Relaxation rate of a birth–death process with division

A count n = 0, 1, 2, … rises by one at rate b(n) = 8 + 0.25n (inflow + division) and falls by one at rate d(n) = n + 12 min(n, 2) (decay + service). Bound the generator's gap Δ, with no cut-off on n.

Bounds are rounded outwards (lower ones down, upper ones up), and the constant B in Hardy's inequality is rounded up. Percentages come from the printed bounds.

For any observable f, the differences f(n+1) − f(n) decay under a tridiagonal matrix whose row n is −d(n), a(n) = b(n) + d(n+1), −b(n+1). Constants drop out, so its lowest level is Δ. A positive trial vector with successive ratios v(n) gives Chen's Barta-type bound Δ ≥ inf κ(n), κ = a(n) − d(n)/v(n−1) − b(n+1)v(n).
With v = 1, κ = 0.75 for n ≥ 2, and runs 12.75, 12.75, 0.75, 0.75, 0.75, 0.75, …. Its least value is at n = 2, so Δ ≥ 3/4.
With v = 5/3, κ = (14n + 291)/60 for n ≥ 2, and runs 7.25, 737/60, 319/60, 5.55, 347/60, 361/60, …. Its least value is at n = 2, so Δ ≥ 319/60.

From π(n+1)/π(n) = b(n)/d(n+1), the equilibrium π runs 0.526, 0.324, 0.103, 0.032, 0.010, 0.0031, …, with median 0. Hardy's inequality gives Δ ≥ 1/(4B), where B is the largest product of a tail's probability and the resistance Σ1/(πb) between it and the median. From the unrounded π, the largest is 0.474 × 0.237 for n ≥ 1. So Δ ≥ 1/(4 × 0.113) ≥ 2.21.

To force κ ≥ x, take p(n) = b(n+1)v(n) from the pivots p(n) = a(n) − x − b(n)d(n)/p(n−1):
n | b | d | a | p at x = 6.7, rounded down | at 6.9, up
0 | 8 | 0 | 21 | 14.3 | 14.1
1 | 8.25 | 13 | 34.25 | 20 | 19.8
2 | 8.5 | 26 | 35.5 | 17.7 | 17.5
3 | 8.75 | 27 | 36.75 | 16.7 | 16.4
4 | 9 | 28 | 38 | 16.2 | 15.8
5 | 9.25 | 29 | 39.25 | 15.9 | 15.4
6 | 9.5 | 30 | 40.5 | 15.8 | 15.1
7 | 9.75 | 31 | 41.75 | 15.9 | 14.9
8 | 10 | 32 | 43 | 16.1 | 14.7
9 | 10.25 | 33 | 44.25 | 16.5 | 14.4
10 | 10.5 | 34 | 45.5 | – | 13.9
11 | 10.75 | 35 | 46.75 | – | 12.8
12 | 11 | 36 | 48 | – | 10.2
13 | 11.25 | 37 | 49.25 | – | 1.55
14 | 11.5 | 38 | 50.5 | – | −238
As p(9) ≥ (3/2)b(10), continue with v = 3/2. Then κ(10 + j) − 6.7 ≥ (25j + 1)/120 ≥ 0, so Δ ≥ 6.7. The pivot −238 shows that a finite block has a level at or below 6.9, so Δ ≤ 6.9.

The same two tests, with x optimized:
pivots kept | tail v | Δ ≥ | Δ ≤ | width over the best upper bound | seconds
3 | 7/4 | 5.57 | 12.4 | 100.3% | 0.03
7 | 12/7 | 6.52 | 7.84 | 19% | 0.03
10 | 14/9 | 6.754 | 7.10 | 5.1% | 0.02
14 | 7/5 | 6.8082 | 6.854 | 0.67% | 0.03
17 | 4/3 | 6.81095 | 6.8190 | 0.12% | 0.03
21 | 9/7 | 6.81116 | 6.81175 | 0.0087% | 0.03
24 | 9/7 | 6.81117 | 6.81125 | 0.0012% | 0.03

So 6.81117 ≤ Δ ≤ 6.81125, a width of 0.0012% of the upper bound. Hardy reaches 32% of that bound, and v = 5/3 reaches 78%. The test function n has ⟨b⟩/Var n ≈ 8.17/0.847, about 1.42 times that bound (uncertified).